A one-dimensional complex A₂B with contact forces

The real line holds two bosons A of mass 1 and charge −1 and one particle B of mass 5 and charge 2. H = Σpᵢ²/2mᵢ + Σgᵢⱼδ(xᵢ − xⱼ) over three pairs (ħ = 1), with the charges' products g(AA) = 1 and g(AB) = −2. Is A₂B stable, and where is the bottom E of its spectrum?

Decimal bounds, including those on the margin of stability, are rounded outwards (lower ones down, upper ones up). Percentages come from the printed bounds.

A pair of reduced mass μ has the cusp exp(−κ|x|), with κ = −μg: κ(AA) = −1 × 1/2 = −1/2 and κ(AB) = 2 × 5/6 = 5/3. So AB is bound at −½ × 5/3 × 2 = −5/3.

Hall–Post: the internal kinetic energy is the sum of the pairs' relative ones with weights (mᵢ + mⱼ)/7, and each weight divides that pair's energy. Dropping the AA repulsion leaves E ≥ −2 × (5/3)/(6/7) = −35/9 ≥ −3.8889.

Barta: E is at least the least Hψ/ψ of any positive ψ. The product ψ of the three cusps cancels every δ, and decays in each gap at the rate a = Σκ of the pairs spanning it. With vᵢ = −∂ᵢ ln ψ/mᵢ, the two orderings up to reflection have
ordering | a | v | Hψ/ψ = −Σ½mv² | probability
AAB | 7/6, 10/3 | −7/6, −13/6, 2/3 | −49/72 − 169/72 − 10/9 = −149/36 | 7/17
ABA | 7/6, 7/6 | −7/6, 0, 7/6 | −49/72 − 49/72 = −49/36 | 10/17
The least value, in AAB, proves E ≥ −149/36 ≥ −4.1389. The probabilities go as 1/Πa, halved for ABA with no separate mirror image, and averaging gives E ≤ −511/204 ≤ −2.5049.

The v need not be a gradient. Squaring ∂ᵢ + mᵢvᵢ proves E ≥ −max Σ½mv² whenever the separation speeds of two neighbours, before and after their exchange, add up to at least −2g: −2 for AA and 4 for AB. The optimum rounds to this, with v reversed and negated in mirror images.
ordering | v | Σ½mv²
AAB | −0.82, −1.82, 0.53 | 2.69465
ABA | −1.65, 0, 1.65 | 2.7225
In AAB, for instance, AA has 2 × (−1) = −2 and AB has 2.35 + 1.65 = 4 with ABA. Hence E ≥ −2.7225.

For an upper bound, let the rate in a gap depend freely on the two groups that it separates: a = 1.4 for A–AB and 3.1 for B–A₂.
ordering | probability | v | Σ½mv² | contacts Σga
AAB | 0.4746 | −1.4, −1.7, 0.62 | 3.386 | 1.4 − 6.2 = −4.8
ABA | 0.5254 | −1.4, 0, 1.4 | 1.960 | −2.8 − 2.8 = −5.6
The unrounded entries give E ≤ −2.5835, and sums of 3, 8 and 24 such functions, with identical particles told apart and then symmetrized, give −2.6168, −2.6243 and −2.6261 (0.77 s).

Against E ≤ −2.6261, relative gaps are 48% for Hall–Post, 58% for Barta and 3.1% for the unrounded v, whose bound is −2.7071 (8 ms). Dropping the AA repulsion lowers that to −3.357. Uncertified, the optimum's multipliers (and the trial state) give probability 0.446 (0.503) to ABA and 0.554 (0.497) to AAB, while ⟨δ⟩ is 0.46 (0.58) for AA and 1.47 (1.46) for AB.

Thresholds are −5/3 for A + AB and 0 for B + A₂. So A₂B is stable, by at least 0.9594 and at most 1.0405, against A + AB.